The Jordan–Wigner solution of the XY model in a field on an open chain of four sites

Each site has a spin ½ with Pauli matrices X, Y, Z, and a string is a product of these. Enclose the lowest eigenvalue E₀ of
  (a) H = −2X₁X₂ − 2X₂X₃ − 2X₃X₄ − Y₁Y₂ − Y₂Y₃ − Y₃Y₄ − 3Z₁ − 3Z₂ − 3Z₃ − 3Z₄
  (b) H = −2X₁X₂ − 2X₂X₃ − 2X₃X₄ − 3Y₁Y₂ − 3Y₂Y₃ − 3Y₃Y₄ − Z₁ − Z₂ − Z₃ − Z₄
  (c) H = −X₁X₂ − X₂X₃ − 2X₃X₄ − 3Y₁Y₂ − 2Y₂Y₃ + 2Y₃Y₄ − 3Z₁ − Z₂ − Z₃ − 3Z₄

Bounds, including intermediate ones, are rounded outwards (lower ones down, upper ones up). Percentages come from the rounded numbers as printed.

(a) Let aⱼ = Z₁⋯Zⱼ₋₁Xⱼ and bⱼ = Z₁⋯Zⱼ₋₁Yⱼ, which all anticommute and square to 1. Then X₁X₂ = ia₂b₁, X₂X₃ = ia₃b₂, X₃X₄ = ia₄b₃, Y₁Y₂ = ia₁b₂, Y₂Y₃ = ia₂b₃, Y₃Y₄ = ia₃b₄, Z₁ = −ia₁b₁, Z₂ = −ia₂b₂, Z₃ = −ia₃b₃, Z₄ = −ia₄b₄. So H = Σ Mⱼₖ iaⱼbₖ. Rotating the a's and the b's separately makes M diagonal, so the levels are Σ ±ε over its singular values ε.

Here M = [[3, −1, 0, 0], [−2, 3, −1, 0], [0, −2, 3, −1], [0, 0, −2, 3]] and MMᵀ = [[10, −9, 2, 0], [−9, 14, −9, 2], [2, −9, 14, −9], [0, 2, −9, 13]], with characteristic polynomial x⁴ − 51x³ + 719x² − 2598x + 961. Its roots x = ε² give
  0.64 < ε < 0.65, where it goes from about 14 to −12
  2.2 < ε < 2.21, where it goes from about −3.9 to 51
  4 < ε < 4.01, where it goes from about 97 to −94
  5.44 < ε < 5.45, where it goes from about −1037 to 29
The lowest level is at least −0.65 − 2.21 − 4.01 − 5.45 = −12.32 and at most −12.280.

So −12.320 ≤ E₀ ≤ −12.280, and the gap 2ε to the next level is at least 1.28. The term-by-term bound, −21, is 70% deeper than this lower bound.

(b) Here M = [[1, −3, 0, 0], [−2, 1, −3, 0], [0, −2, 1, −3], [0, 0, −2, 1]] and MMᵀ = [[10, −5, 6, 0], [−5, 14, −5, 6], [6, −5, 14, −5], [0, 6, −5, 5]], with characteristic polynomial x⁴ − 43x³ + 519x² − 1942x + 361. Its roots x = ε² give
  0.44 < ε < 0.45, where it goes from about 4.2 to −11
  2.72 < ε < 2.73, where it goes from about −16 to 0.025
  3.09 < ε < 3.1, where it goes from about 15 to −4.6
  5.07 < ε < 5.08, where it goes from about −378 to 389
The lowest level is at least −0.45 − 2.73 − 3.1 − 5.08 = −11.36 and at most −11.320.

So −11.360 ≤ E₀ ≤ −11.320, and the gap 2ε to the next level is at least 0.88. The term-by-term bound, −19, is 67% deeper than this lower bound.

(c) Here M = [[3, −3, 0, 0], [−1, 1, −2, 0], [0, −1, 1, 2], [0, 0, −2, 3]] and MMᵀ = [[18, −6, 3, 0], [−6, 6, −3, 4], [3, −3, 6, 4], [0, 4, 4, 13]], with characteristic polynomial x⁴ − 43x³ + 556x² − 2034x + 324. Its roots x = ε² give
  0.4 < ε < 0.41, where it goes from about 13 to −2.4
  2.41 < ε < 2.42, where it goes from about −21 to 21
  3.93 < ε < 3.94, where it goes from about 19 to −52
  4.64 < ε < 4.65, where it goes from about −11 to 182
The lowest level is at least −0.41 − 2.42 − 3.94 − 4.65 = −11.42 and at most −11.380.

So −11.420 ≤ E₀ ≤ −11.380, and the gap 2ε to the next level is at least 0.8. The term-by-term bound, −19, is 66% deeper than this lower bound.